Casimir bounds for Ni₁₂ as a 12-site fragment of the honeycomb lattice

All 12 sites are Ni²⁺ (s = 1). H = Σ J Sᵢ·Sⱼ over 12 bonds (model values, cm⁻¹):
J = 8 on 1–2, 1–4, 2–5, 3–4, 3–6, 4–7, 6–8, 7–9, 8–9, 9–11, 10–12, 11–12
Bound E₀, the lowest of its 531,441 energies, by splitting H into solvable pieces.

Bounds are rounded outwards (lower ones down, upper ones up). Gaps, the slack and its shares come from the printed numbers.

If H is a sum of pieces, E₀ is at least the sum of their lowest eigenvalues. S(A) sums the spins on the sites A, so S(A)² = Σ s(s+1) + 2Σ Sᵢ·Sⱼ. Two such spins of sizes a and b, coupled to c (written a ⊗ b → c), have S(A)·S(B) = [c(c+1) − a(a+1) − b(b+1)]/2. Images are under (1 11)(2 12)(3 8)(4 9)(5 10).

Minimizing each bond, E₀ ≥ −12×8×1×(1 + 1) = −192. That would need S₄·S(1,3,7) = −3×2 = −6, below its minimum −4.

A star is a site with some of its neighbours. A linear program shares the couplings among stars:
  8 S₄·S(1,3,7) ≥ −8×1×(3 + 1) = −32; likewise S₉·S(7,8,11)
  8 S₂·S(1,5) ≥ −8×1×(2 + 1) = −24; likewise S₁₂·S(10,11)
  8 S₆·S(3,8) ≥ −8×1×(2 + 1) = −24
So E₀ ≥ −2×32 − 2×24 − 24 = −136.

Any state's mean energy bounds E₀ from above. A collinear state with 2, 4, 6, 9, 12 down satisfies every bond and gives −12×8 = −96. In a coupled state Sᵢ acts as gᵢS(A) (projection theorem), with g = 1 at first. Joining A to B adds the energy K times the product S(A)·S(B), where K = Σ J gᵢgⱼ over the bonds between them:
  Align S(1,5) to 2: g = 1/2.
  Align S(3,7) to 2: g = 1/2.
  Align S(10,11) to 2: g = 1/2.
  S(1,5) with S₂, 2 ⊗ 1 → 1: product (2 − 6 − 2)/2 = −3, K = 2×8×(1/2) = 8, energy −24; g scales by (6 − 3)/2 = 3/2 and −1/2.
  S(1,2,5) with S(3,7), 1 ⊗ 2 → 3: product (12 − 2 − 6)/2 = 2, K = 0, energy 0; g scales by (2 + 2)/12 = 1/3 and 2/3.
  S(1,2,3,5,7) with S₄, 3 ⊗ 1 → 2: product (6 − 12 − 2)/2 = −4, K = 8×(1/4) + 2×8×(1/3) = 22/3, energy −88/3; g scales by (12 − 4)/6 = 4/3 and −1/3.
  S(1…5,7) with S₈, 2 ⊗ 1 → 3: product (12 − 6 − 2)/2 = 2, K = 0, energy 0; g scales by (6 + 2)/12 = 2/3 and 1/3.
  S(10,11) with S₁₂, 2 ⊗ 1 → 1: product (2 − 6 − 2)/2 = −3, K = 2×8×(1/2) = 8, energy −24; g scales by (6 − 3)/2 = 3/2 and −1/2.
  S(1…5,7,8) with S₆, 3 ⊗ 1 → 2: product (6 − 12 − 2)/2 = −4, K = 8×(8/27) + 8×(1/3) = 136/27, energy −544/27; g scales by (12 − 4)/6 = 4/3 and −1/3.
  S(1…8) with S(10,11,12), 2 ⊗ 1 → 3: product (12 − 6 − 2)/2 = 2, K = 0, energy 0; g scales by (6 + 2)/12 = 2/3 and 1/3.
  S(1…8,10,11,12) with S₉, 3 ⊗ 1 → 2: product (6 − 12 − 2)/2 = −4, K = 8×(64/243) + 8×(8/27) + 8×(1/4) = 1574/243, energy −6296/243.
So E₀ ≤ −2×24 − 88/3 − 544/27 − 6296/243 < −123.39, with S = 2.

method | certified E₀ | relative gap to −130.11
12 bonds | ≥ −192.00 | 48%
+ 16 stars | ≥ −136.00 | 4.5%
+ mixtures of S(A)², S(B)², S(A)·S(B) on pairs, ≤ 6 connected sites, stars or bicliques (0.2 s) | ≥ −136.00 | 4.5%
SDP, ⟨O†O⟩ ≥ 0 for O linear in the spins (36 moments, <0.1 s) | ≥ −192.01 | 48%
SDP, O quadratic (1167 moments, 1 s) | ≥ −131.34 | 0.95%
collinear | ≤ −96.00 | 26%
coupled | ≤ −123.39 | 5.2%
matrix-product state (80 multiplets kept, S = 2, 0.8 s) | ≤ −130.11 | 0

Uncertified ⟨Sᵢ·Sⱼ⟩, averaged over images, in the matrix-product state (coupled state in brackets): −1.327 (−1.500) on 1–2, −1.241 (−1.000) on 1–4, −1.600 (−1.500) on 2–5, −1.249 (−1.259) on 3–4, −1.431 (−1.259) on 3–6, −1.284 (−1.193) on 4–7. The last split's slack, −130.11 + 136 = 5.89, divides among its pieces by how far their means in that state (from unrounded correlations) exceed their minima:
piece | mean | minimum | share with images
8 S₄·S(1,3,7) | −30.2 | −32 | 61%
8 S₂·S(1,5) | −23.41 | −24 | 20%
8 S₆·S(3,8) | −22.9 | −24 | 19%